Model of an ion on its third red and first blue sidebands with a Kerr term: third level of a sector

A doublet (σz = ±1, σ₊ = σ₋† = |↑⟩⟨↓|) couples to an untruncated oscillator a. In units of a's quantum,
H = a†a + 0.25σz + 0.05a†²a² + 0.15(a³σ₊ + a†³σ₋) + 0.2(a†σ₊ + aσ₋).
Enclose the third-lowest eigenvalue E among the states that H connects to |0,↓⟩ (no quanta).

Bounds are rounded outwards (lower ones down, upper ones up). Gaps and percentage errors come from the printed numbers.

a³σ₊ annihilates |0,↓⟩, and a†σ₊ and a†³σ₋ alternately generate |0,↓⟩, |1,↑⟩, |4,↓⟩, |5,↑⟩, |8,↓⟩, …. In this chain d(n) = ⟨n|H|n⟩ and β(n) = ⟨n−1|H|n⟩², counting sites from 0.
|4j,↓⟩: d(2j) = 4j − 0.25 + 0.05(4j)(4j−1) = 0.8j² + 3.8j − 0.25, β(2j) = 0.0225(4j)(4j−1)(4j−2).
|4j+1,↑⟩: d(2j+1) = (4j+1) + 0.25 + 0.05(4j+1)(4j) = 0.8j² + 4.2j + 1.25, β(2j+1) = 0.04(4j+1).
Thus d = −0.25, 1.25, 4.35, 6.25, 10.55, 12.85, 18.35, 21.05, … and β = 0, 0.04, 0.54, 0.2, 7.56, 0.36, 29.7, 0.52, ….

For any weight q > 0, a link can lower the energy by at most qψ(n)² + (β/q)ψ(n−1)², by a completed square. So H ≥ diag R, with R(n) = d(n) − q(n) − β(n+1)/q(n+1) and q(0) = 0. For the tail, q(2j) = 0.05(4j)(4j−1) and q(2j+1) = 0.05(4j+1) give
R(2j) = 0.8j² + 3.8j − 0.25 − 0.05(4j)(4j−1) − 0.8 = 4j − 1.05,
R(2j+1) = 0.8j² + 4.2j + 1.25 − 0.05(4j+1) − 0.45(4j+2) = 0.8j² + 2.2j + 0.3.
Beyond site 6, R(n) ≥ R(7) = 14.1 ≥ x = 4.268, so there the pivots of H − x, eliminated inwards by p(n) = d(n) − x − β(n+1)/p(n+1), are at least q(n). From q(7) = 0.65, rounding down:
p(6): 14.082 − 0.52/0.65 → 13.282
p(5): 8.582 − 29.7/13.282 → 6.345
p(4): 6.282 − 0.36/6.345 → 6.225
p(3): 1.982 − 7.56/6.225 → 0.767
p(2): 0.082 − 0.2/0.767 → −0.179
p(1): −3.018 + 0.54/0.179 → −0.002
p(0): −4.518 + 0.04/0.002 → 15.482
With two negative pivots, Sylvester's law of inertia allows at most two levels below x, so E ≥ 4.268.

Cutting the chain after site 6 can only raise each level (Ritz). At x = 4.27, rounding up:
p(6): 14.08 → 14.08
p(5): 8.58 − 29.7/14.08 → 6.471
p(4): 6.28 − 0.36/6.471 → 6.225
p(3): 1.98 − 7.56/6.225 → 0.766
p(2): 0.08 − 0.2/0.766 → −0.181
p(1): −3.02 + 0.54/0.181 → −0.036
p(0): −4.52 + 0.04/0.036 → −3.408
Three are negative, so E < 4.27.

Likewise, with more digits and enough sites to converge, for levels 1 to 4:
level | uncoupled | lower | upper
1 | −0.25 | −0.2784 | −0.2783
2 | 1.25 | 1.1103 | 1.1104
3 | 4.35 | 4.2686 | 4.2687
4 | 6.25 | 5.1414 | 5.1415
Levels 3 and 4 stay at least 0.872 apart.

Levels 2 to 4 have the mean spacing D ≈ 2.02. Each row is a separate certificate, whose pivots keep more digits than the worked ones.
last site kept | lower (pivots) | upper (chain cut there) | gap/D | time
2 | 3.30 (tail) | 4.52 | 0.60 | 4 ms
3 | 3.38 | 4.42 | 0.51 | 4 ms
4 | 4.226 | 4.272 | 0.023 | 4 ms
5 | 4.2671 | 4.2693 | 0.0011 | 4 ms
7 | 4.2686603 | 4.2686615 | 5.9e-7 | 5 ms
8 | 4.268660986 | 4.268661006 | 9.9e-9 | 5 ms
(tail): set by the least R further out.

The uncertified eigenvector's largest weights are 68.2% on |4,↓⟩, 23.2% on |5,↑⟩ and 4.5% on |8,↓⟩, with ⟨a†a⟩ ≈ 4.29 and ⟨σz⟩ ≈ −0.454. Second-order perturbation theory about site 2 gives 4.35 + 0.54/3.1 − 0.2/1.9 ≈ 4.419, which is too high by 7.4% of D.